Proving Temple's hypothesis for ¹A₁, ³A₁ and ³B₂ in LiHe₂⁵⁺ (equilateral triangle, R = 2 bohr)

Two electrons move in the continuum around fixed nuclei: Li, He(1) and He(2) form an equilateral triangle of side R, where R = 2. In atomic units Ĥ = h₁ + h₂ + 1/r₁₂, with h = −∇²/2 − 3/r_Li − 2/r_He(1) − 2/r_He(2). Energies omit the nuclear repulsion, 4/2 + 2·6/2 = 8. The point group is C2v, with Li at (0, 0, 0.99), He(1) at (0, 1.00, −0.74) and He(2) at (0, −1.00, −0.74). In each of the sectors ¹A₁ (totally symmetric), ³A₁ and ³B₂ (transforming like y), the levels are E₀ ≤ E₁ ≤ …, with each multiplet counted once. How much repulsion must a bound on E₁ keep for Temple's inequality to bound E₀?

Bounds are rounded outwards (lower ones and ρ down, upper ones up). Gaps and widths come from the printed numbers, and the gaps are rounded up.

For a normalized ψ of K symmetrized correlated Gaussians, λ = ⟨Ĥ⟩ is an upper bound and r = (Ĥ − λ)ψ is the residual. If λ < ρ ≤ E₁, then (Ĥ − E₀)(Ĥ − ρ) ≥ 0, which gives Temple's E₀ ≥ λ − ‖r‖²/(ρ − λ). Even with half its kinetic energy, h is certified to stay above −12.9. So with T the electrons' kinetic energy and any s > 0, Ĥ + c ≥ (T + s)/2 for c = 25.8 + s/2. Dividing the product by Ĥ + c discounts the residual's short wavelengths, and gives the weighted bound E₀ ≥ λ − μ(ρ + c)/(ρ − λ) for a certified μ ≥ 2⟨r|(T + s)⁻¹|r⟩. Both norms are rounded up far enough to cover the rounding of λ.

The states of h below −1.15 are counted by the eigenvalues above 1 of its Birman–Schwinger kernel. Expanding that in 1950 Sturmians, with a bound on the rest, shows that eigenvalue number 29 is at most 0.981, so there are only 28: 12×a₁ + 7×b₂ + 6×b₁ + 3×a₂. Gaussian orbitals |i⟩ approximate those, and 2×b₁ + 3×a₁ + b₂ more, marked °, allow for correlation. Bounds on their residuals prove h ≥ Σ eᵢ|i⟩⟨i| − 1.15(1 − P), where P projects on all 34. These are the main ones used below, with their radius about the centre of charge, their mean inverse distance from each kind of centre (which shows where they sit) and their e:

orbital | √⟨r²⟩ | ⟨1/r_Li⟩ | ⟨1/r_He(1)⟩ | e
1a₁ | 1.10 | 2.96 | 0.52 | −6.533
2a₁ | 1.29 | 0.65 | 1.21 | −4.745
1b₂ | 1.42 | 0.53 | 1.32 | −4.308
3a₁ | 1.5 | 0.89 | 0.74 | −2.859
2b₂ | 1.7 | 0.85 | 0.59 | −2.824
4a₁ | 2.0 | 0.72 | 0.51 | −2.632
5a₁ | 2.0 | 0.57 | 0.64 | −2.396
6a₁ | 2.5 | 0.49 | 0.50 | −2.136
3b₂ | 2.8 | 0.39 | 0.51 | −1.964
7a₁ | 2.6 | 0.48 | 0.49 | −1.771
4b₂ | 2.5 | 0.51 | 0.50 | −1.687
5b₂ | 3.3 | 0.42 | 0.38 | −1.536
8a₁ | 3.1 | 0.44 | 0.41 | −1.522
8b₂° | 2.4 | 1.15 | 0.61 | −0.662

Without repulsion a configuration has its bare energy, the sum of its e. A state with an electron outside P is only known to lie above −6.533 − 1.15 = −7.683, a ceiling on every bound from these orbitals. Bazley's projection restores part of the repulsion: by Cauchy–Schwarz, 1/r₁₂ is at least the operator that is (Q r₁₂ Q)⁻¹ on a set Q of configurations and 0 elsewhere, so that replacement lowers every level. A bound is set either by an eigenvalue of the matrix inside Q or by something left outside. Q starts from the lowest two configurations. Each later step adds the lowest one outside if that holds the bound down, and otherwise the one that gains most at that step. The first few give a certificate: with their bare energies D on a diagonal and a rounded matrix M ≥ Q r₁₂ Q, completing squares in D + M⁻¹ − x leaves as many negative ones as there are eigenvalues below x. That is done with the exact M⁻¹ and shown rounded, without terms under 0.0005, and rounding M and x can leave it a little below the table's row for the same configurations. The conclusions use each table's last row, and not these short certificates. Each table also shows how far below λ the two bounds on E₀ fall with that ρ, rounded up.

¹A₁ has 15·16/2 (a₁⊗a₁) + 8·9/2 (b₂⊗b₂) + 8·9/2 (b₁⊗b₁) + 3·4/2 (a₂⊗a₂) = 198 configurations. With K = 256 (91 s), λ = −11.4185302, ‖r‖² = 0.296, s = 5, c = 28.3 and μ = 1.72×10⁻⁶.

added to Q | its bare energy | ρ set by | ρ | ρ − λ | Temple gap | weighted gap
nothing |  | 1a₁ 2a₁ | −11.278 | 0.1405302 | 2.11 | 0.0002084
(1a₁)² | −6.533 − 6.533 = −13.066 | 1a₁ 2a₁ | −11.278 | 0.1405302 | 2.11 | 0.0002084
1a₁ 2a₁ | −6.533 − 4.745 = −11.278 | Q's matrix | −10.709 | 0.7095302 | 0.418 | 0.0000427
1a₁ 3a₁ | −6.533 − 2.859 = −9.392 | Q's matrix | −10.678 | 0.7405302 | 0.400 | 0.0000410
1a₁ 6a₁ | −6.533 − 2.136 = −8.669 | Q's matrix | −10.676 | 0.7425302 | 0.399 | 0.0000409
1a₁ 7a₁ | −6.533 − 1.771 = −8.304 | Q's matrix | −10.674 | 0.7445302 | 0.398 | 0.0000408
2a₁ 4a₁ | −4.745 − 2.632 = −7.377 | Q's matrix | −10.671 | 0.7475302 | 0.396 | 0.0000406
all 198 |  | Q's matrix | −10.637 | 0.7815302 | 0.379 | 0.0000389

Dropping the repulsion already gives ρ > λ. For the first three, with x = −10.679:

rows of M | rows of M⁻¹, to four decimals | diagonal of D + M⁻¹ − x
0.752  −0.190  −0.072 | 1.3809  0.1641  0.1011 | −1.0061
−0.190  1.868  −0.436 | 0.1641  0.5891  0.1589 | −0.0099
−0.072  −0.436  1.691 | 0.1011  0.1589  0.6366 | 1.9236

The quadratic form is about 1.924(v₃ + 0.053v₁ + 0.083v₂)² − 1.011(v₁ − 0.154v₂)² + 0.0009v₂². Outside Q nothing is below (2a₁)² at −9.490, so E₁ ≥ −10.679, against the table's −10.678.

³A₁ has 15·14/2 (a₁⊗a₁) + 8·7/2 (b₂⊗b₂) + 8·7/2 (b₁⊗b₁) + 3·2/2 (a₂⊗a₂) = 164 configurations. With K = 256 (97 s), λ = −10.7144670, ‖r‖² = 0.259, s = 5, c = 28.3 and μ = 3.04×10⁻⁶.

added to Q | its bare energy | ρ set by | ρ | ρ − λ | Temple gap | weighted gap
nothing |  | 1a₁ 3a₁ | −9.392 | 1.3224670 | 0.196 | 0.0000435
1a₁ 2a₁ | −6.533 − 4.745 = −11.278 | 1a₁ 3a₁ | −9.392 | 1.3224670 | 0.196 | 0.0000435
1a₁ 3a₁ | −6.533 − 2.859 = −9.392 | 1a₁ 4a₁ | −9.165 | 1.5494670 | 0.168 | 0.0000376
1a₁ 4a₁ | −6.533 − 2.632 = −9.165 | 1a₁ 5a₁ | −8.929 | 1.7854670 | 0.146 | 0.0000330
1a₁ 5a₁ | −6.533 − 2.396 = −8.929 | Q's matrix | −8.807 | 1.9074670 | 0.136 | 0.0000311
1a₁ 8a₁ | −6.533 − 1.522 = −8.055 | Q's matrix | −8.797 | 1.9174670 | 0.136 | 0.0000310
1a₁ 7a₁ | −6.533 − 1.771 = −8.304 | Q's matrix | −8.790 | 1.9244670 | 0.135 | 0.0000309
all 164 |  | Q's matrix | −8.753 | 1.9614670 | 0.133 | 0.0000303

Dropping the repulsion already gives ρ > λ. For the first three, with x = −8.807:

rows of M | rows of M⁻¹, to four decimals | diagonal of D + M⁻¹ − x
1.940  −0.363  0.000 | 0.5359  0.1091  0.0045 | −1.9351
−0.363  1.786  −0.080 | 0.1091  0.5832  0.0239 | −0.0018
0.000  −0.080  1.949 | 0.0045  0.0239  0.5141 | 0.1561

The quadratic form is about −1.935(v₁ − 0.056v₂ − 0.002v₃)² + 0.156(v₃ + 0.155v₂)² + 0.0006v₂². Outside Q nothing is below 1a₁ 5a₁ at −8.929, so E₁ ≥ −8.929.

³B₂ has 15·8 (a₁⊗b₂) + 8·3 (b₁⊗a₂) = 144 configurations. With K = 256 (86 s), λ = −10.3065189, ‖r‖² = 0.255, s = 5, c = 28.3 and μ = 2.83×10⁻⁶.

added to Q | its bare energy | ρ set by | ρ | ρ − λ | Temple gap | weighted gap
nothing |  | 1a₁ 2b₂ | −9.357 | 0.9495189 | 0.269 | 0.0000565
1a₁ 1b₂ | −6.533 − 4.308 = −10.841 | 1a₁ 2b₂ | −9.357 | 0.9495189 | 0.269 | 0.0000565
1a₁ 2b₂ | −6.533 − 2.824 = −9.357 | 2a₁ 1b₂ | −9.053 | 1.2535189 | 0.204 | 0.0000435
2a₁ 1b₂ | −4.745 − 4.308 = −9.053 | Q's matrix | −8.727 | 1.5795189 | 0.162 | 0.0000351
1a₁ 5b₂ | −6.533 − 1.536 = −8.069 | Q's matrix | −8.717 | 1.5895189 | 0.161 | 0.0000349
1a₁ 8b₂° | −6.533 − 0.662 = −7.195 | Q's matrix | −8.708 | 1.5985189 | 0.160 | 0.0000347
1a₁ 4b₂ | −6.533 − 1.687 = −8.220 | Q's matrix | −8.702 | 1.6045189 | 0.159 | 0.0000346
all 144 |  | Q's matrix | −8.677 | 1.6295189 | 0.157 | 0.0000341

Dropping the repulsion already gives ρ > λ. For the first three, with x = −8.728:

rows of M | rows of M⁻¹, to four decimals | diagonal of D + M⁻¹ − x
2.031  −0.216  0.026 | 0.4995  0.0667  −0.0051 | −1.6135
−0.216  1.615  −0.038 | 0.0667  0.6284  0.0109 | −0.0006
0.026  −0.038  2.030 | −0.0051  0.0109  0.4929 | 0.1679

The quadratic form is about −1.613(v₁ − 0.041v₂ + 0.003v₃)² + 0.168(v₃ + 0.064v₂)² + 0.0014v₂². Outside Q nothing is below 1a₁ 3b₂ at −8.497, so E₁ ≥ −8.728, against the table's −8.727.

Below, E₀ is enclosed by λ and the smallest gap. Separate Ritz calculations bound E₁ from above. The width of E₀'s enclosure is given relative to the ionization energy (the ion's ground energy, from a separate trial function, less this level's upper bound: −6.527 + 11.418 = 4.891 for ¹A₁, −6.527 + 10.714 = 4.187 for ³A₁, −6.527 + 10.306 = 3.779 for ³B₂).

sector | leading configurations of E₀ → E₁ (uncertified) | E₀ | width | E₁ | E₁ − E₀
¹A₁ | (1a₁)² (89%) → 1a₁ 2a₁ (89%) | [−11.4185691, −11.4185302] | 0.00080% | [−10.637, −10.584] | [0.781, 0.835]
³A₁ | 1a₁ 2a₁ (over 99%) → 1a₁ 3a₁ (88%) | [−10.7144973, −10.7144670] | 0.00072% | [−8.753, −8.720] | [1.961, 1.995]
³B₂ | 1a₁ 1b₂ (over 99%) → 1a₁ 2b₂ (95%) | [−10.3065530, −10.3065189] | 0.00090% | [−8.677, −8.640] | [1.629, 1.667]

The second Ritz value of ψ's Gaussians, −8.688 in ³A₁ and −8.634 in ³B₂, is above E₁ and would be a false ρ. The lowest triplet is ³A₁, as the same methods give ³B₂ ≥ −10.3065530, ³B₁ ≥ −8.986 and ³A₂ ≥ −8.258.